Barta bounds for the 1sσ level of BeLi⁶⁺ at R = 0.3

An electron in ℝ³ has H = −½Δ − 4/r_A − 3/r_B in atomic units, with A and B fixed 0.3 apart. With ξ = (r_A+r_B)/0.3 and η = (r_B−r_A)/0.3, 1sσ is f(ξ)g(η), where f has no node and g has no node. We enclose its energy E without any integral.

Bounds are rounded outwards (lower ones down, upper ones up). Gaps come from the printed bounds.

The atomic ψ = exp(−4r_A) has Hψ/ψ = −8 − 3/r_B, which has no floor. With both cusps, exp(−4r_A − 3r_B) has Hψ/ψ = −25/2 − 12cos θ, where AB subtends θ at the electron, so −49/2 ≤ E ≤ −1/2.

For E = −(200/9)p², 2r_Ar_B(H−E) acts on fg as the sum of
X = −(ξ²−1)∂² − 2ξ∂ + p²(ξ²−1) − 2.1ξ and Y = −(1−η²)∂² + 2η∂ + p²(1−η²) − 0.3η.
X's lowest eigenvalue α and Y's lowest β grow with p and cancel at 1sσ, so α + β ≥ 0 at some p proves E ≥ −(200/9)p². By Barta's inequality they lie within the ranges of Xf/f and Yg/g for positive trial functions.

From below, take p = 0.898, t = (ξ−1)/(ξ+1) in [0,1), and f = (ξ+1)^(0.17) e^(−0.898ξ)h(t). Then Xf/f has the term (1.796×1.17 − 2.1)ξ ≥ 0.00132, and the rest is −0.4753 − 0.0289t − [t(1−t)²h″ + (1 − 5.252t + 0.66t²)h′]/h. Put h = exp(∫v dt) with v = 0.01. That makes the rest
−0.4853 + 0.0235t − 0.0064t² − 0.0001t³,
which runs from −0.4853 at t = 0 to −0.4683 at 1. Adding the ξ term's 0.00132, α ≥ −0.484.
Put g = exp(∫v dη) with v = 0.17 + 0.27η. Then Yg/g = 0.8064 − 0.3η − 0.8064η² − (1−η²)(0.2989 + 0.0918η + 0.0729η²) + 2η(0.17 + 0.27η)
= 0.5075 − 0.0518η − 0.0404η² + 0.0918η³ + 0.0729η⁴,
whose turning and end values are 0.5000 at η = −1, 0.5179 at −0.36, 0.4873 at 0.47 and 0.5800 at 1. So β ≥ 0.487, α + β ≥ 0.003, and E ≥ −(200/9)(0.898)² ≥ −17.93. Here and below, coefficients are shown rounded, but each step and value uses the exact ones.

From above, take p = 0.88, and f = (ξ+1)^(0.19) e^(−0.88ξ)h(t). Then Xf/f has the term (1.76×1.19 − 2.1)ξ ≤ −0.0056, and the rest is −0.524 − 0.036t − [t(1−t)²h″ + (1 − 5.14t + 0.62t²)h′]/h. Put h = exp(∫v dt) with v = 0.01. That makes the rest
−0.534 + 0.015t − 0.006t² − 0.0001t³,
which runs from −0.534 at t = 0 to −0.525 at 1. Adding the ξ term's −0.0056, α ≤ −0.53.
Put g = exp(∫v dη) with v = 0.16 + 0.24η. Then Yg/g = 0.774 − 0.3η − 0.774η² − (1−η²)(0.266 + 0.077η + 0.058η²) + 2η(0.16 + 0.24η)
= 0.509 − 0.057η − 0.086η² + 0.077η³ + 0.058η⁴,
whose turning and end values are 0.460 at η = −1, 0.517 at −0.26, 0.467 at 0.67 and 0.500 at 1. So β ≤ 0.52, α + β ≤ −0.01, and E ≤ −(200/9)(0.88)² ≤ −17.20.

At p = 0.898, α's floor −0.484 becomes −0.503 without the coefficient 0.01. At p = 0.898, β's floor 0.487 becomes 0.24 without the coefficient 0.17 and −0.04 without the coefficient 0.27. Without (ξ+1)^(0.17), Xf/f would fall like −0.304ξ and give no bound.

Tuning p and the polynomials in the two exponents, of the listed degrees in t and η, gives these bounds on E. It starts from a fit to the finite-difference results below. The slack is how far the floors lie under α and β at the true p.
degrees | lower | upper | gap/(−E) | slack under α, β | time
0, 0 | −29.8 | −15.1 | 83% | 0.03, 0.8 | 4 ms
0, 1 | −24.6 | −15.8 | 50% | 0.03, 0.5 | 40 ms
1, 2 | −17.83 | −17.44 | 2.2% | 0.0006, 0.02 | 70 ms
1, 3 | −17.71 | −17.58 | 0.74% | 0.0006, 0.005 | 80 ms
2, 4 | −17.658 | −17.642 | 0.091% | 2×10⁻⁵, 0.0009 | 60 ms
3, 6 | −17.65013 | −17.64962 | 0.0029% | 1×10⁻⁶, 3×10⁻⁵ | 90 ms
4, 8 | −17.649879 | −17.649864 | 8.5×10⁻⁵% | <10⁻⁶, <10⁻⁶ | 0.1 s

Finite differences, uncertified, give E ≈ −17.6499 and α = −β ≈ −0.5021. At degree 2, the best Yg/g touches its floor at −1.00 (weight 0.20) and 0.49 (weight 0.80), the weights being the Lagrange multipliers of the search for the highest floor. As a distribution these have ⟨η⟩ = 0.19 and ⟨η²⟩ = 0.39, against the true 0.12 and 0.36.